The ground-state spin of spins 1/2 on a 12-site fragment of the triangular lattice

All 12 sites have spin s = 1/2. H = Σ J Sᵢ·Sⱼ over 15 bonds:
J = 1 on 1–2, 1–7, 1–8, 2–3, 2–8, 3–9, 4–10, 5–6, 5–11, 5–12, 6–7, 6–12, 7–8, 10–11, 11–12
Without diagonalizing, which total spin from 0 to 6 has the least energy E(S)? M is the total Sᶻ.

Bounds are rounded outwards (lower ones down, upper ones up). Differences and the percentage come from the printed bounds.

Lieb–Mattis fails on the loop 1–2–8–1, with its 3 antiferromagnetic bonds. A best collinear state turns 2, 5, 7, 9, 10, 12 down and frustrates 1–8, 5–12, for an energy −3.75 + 2×0.5 = −2.75 and |M| = 0.

S(A) sums the spins on the sites A, and a ⊗ b → c gives the sizes of two spins and of their sum. In a coupled state Sᵢ acts as gᵢS(A) (projection theorem), with g = 1 at first. Joining A to B adds the energy K times the product S(A)·S(B), where K = Σ J gᵢgⱼ over the bonds between them:
  Align S(1,8) to 1: g = 1/2, inner bonds 1×0.25 = 0.25.
  Align S(2,7) to 1: g = 1/2.
  Align S(5,12) to 1: g = 1/2, inner bonds 1×0.25 = 0.25.
  Align S(6,11) to 1: g = 1/2.
  S₃ with S₉, 1/2 ⊗ 1/2 → 0: product (0 − 0.75 − 0.75)/2 = −0.75, K = 1, energy −0.75.
  S₄ with S₁₀, 1/2 ⊗ 1/2 → 0: product (0 − 0.75 − 0.75)/2 = −0.75, K = 1, energy −0.75.
  S(5,12) with S(6,11), 1 ⊗ 1 → 0: product (0 − 2 − 2)/2 = −2, K = 4×1×(1/2)×(1/2) = 1, energy −2.
  S(1,8) with S(2,7), 1 ⊗ 1 → 0: product (0 − 2 − 2)/2 = −2, K = 4×1×(1/2)×(1/2) = 1, energy −2.
So min E ≤ 2×0.25 − 2×0.75 − 2×2 = −5, with S = 0. A matrix-product state certifies E(0) ≤ −5.2909. Any sector with a lower bound above that is out.

Split H − 2.2M into solvable pieces, whose minima add up to a lower bound. M′ is a piece's own M:
  0.6 S₂·S₃ − 0.6M′ is least at 1/2 ⊗ 1/2 → 0: 0.6×(−0.75) − 0.6×0 = −0.45; likewise S₁₀·S₁₁
  S₃·S₉ − M′ is least at 1/2 ⊗ 1/2 → 0: −0.75 − 1×0 = −0.75; likewise S₄·S₁₀
  S₆·S₇ − 0.9M′ is least at 1/2 ⊗ 1/2 → 0: −0.75 − 0.9×0 = −0.75
  0.2 S₂·S(1,3) − 0.3M′ is least at 1/2 ⊗ 1 → 1/2: 0.2×(−1) − 0.3×(1/2) = −0.35; likewise S₂·S(3,8), S₁₁·S(5,10) and S₁₁·S(10,12)
  0.2 S(1,2,8)² − 0.6M′ is least at spin 1/2: 0.2×0.75 − 0.6×(1/2) = −0.15; likewise S(5,11,12)²
  0.3 S(1,7,8)² − 0.9M′ is least at spin 1/2: 0.3×0.75 − 0.9×(1/2) = −0.225; likewise S(5,6,12)²
  0.4 S(1,8)·S(2,7) − 0.4M′ is least at 1 ⊗ 1 → 0: 0.4×(−2) − 0.4×0 = −0.8; likewise S(5,12)·S(6,11)
Bonds in several pieces get their full J: 2×0.4 + 0.2 = 1 on 1–2; 0.6 + 0.4 = 1 on 1–7, 1–8; 0.6 + 2×0.2 = 1 on 2–3 (and bonds equivalent by symmetry). The pieces' fields total 0.9 + 0.6 + 0.4 + 0.3 = 2.2 on 1, 5, 8, 12; 2×0.6 + 0.4 + 2×0.3 = 2.2 on 2, 11; 1 + 0.6 + 2×0.3 = 2.2 on 3, 10; 1 on 4, 9; 2×0.9 + 0.4 = 2.2 on 6, 7. The field missing on single spins costs at most 2×1.2×(1/2) = 1.2. Subtract the squares' s(s+1) terms, 2.25. The sum is −2×0.45 − 2×0.75 − 0.75 − 4×0.35 − 2×0.15 − 2×0.225 − 2×0.8 − 1.2 − 2.25 = −10.35, so at M = S, E(S) ≥ −10.35 + 2.2S. That reaches −5.2909 at S ≈ 2.30, and excludes S ≥ 3.

A moment bound minimizes ⟨H⟩ requiring only ⟨O†O⟩ ≥ 0 for spin polynomials O of a given degree (at degree 3, scalars and vectors on connected sites), and that S² acts as S(S+1) in the moments used. Optimality adds two facts about a sector's lowest state: ⟨[H, Sᵢ·Sⱼ×Sₖ]⟩ = 0, and ⟨[O, [H, O]]⟩ ≥ 0 for O = Σ c Sᵢ·Sⱼ. Certified bounds on E(S) (costs are for S = 0), with a dash where one wasn't run:
S | multiplets | degree 1 (26 moments, <0.1 s) ≥ | degree 2 (430, 0.4 s) ≥ | + optimality (430, 0.6 s) ≥ | + degree 3 (620, 0.9 s) ≥ | trial ≤
0 | 132 | −8.2501 | −5.2936 | −5.2915 | −5.2911 | −5.2909
1 | 297 | −7.9944 | −4.8267 | −4.7962 | −4.7025 | −4.6561
2 | 275 | −7.4562 | −4.0628 | – | – | –
The spins not listed are already excluded.

Degree 1 removes none; degree 2 removes S = 1 and 2. E(0) is enclosed to 0.0002 (0.0038% of 5.2909). So the ground state has S = 0, as the collinear state suggests. The lowest level of another spin lies between −4.7025 + 5.2909 = 0.5884 and −4.6561 + 5.2911 = 0.635 higher.

Uncertified, symmetrized ⟨Sᵢ·Sⱼ⟩ at S = 0 in the last relaxation (trial state in brackets), for one bond of each symmetry class: −0.47 (−0.47) on 1–2, −0.47 (−0.47) on 1–7, 0.25 (0.25) on 1–8, −0.22 (−0.22) on 2–3, −0.70 (−0.70) on 3–9, −0.19 (−0.19) on 6–7.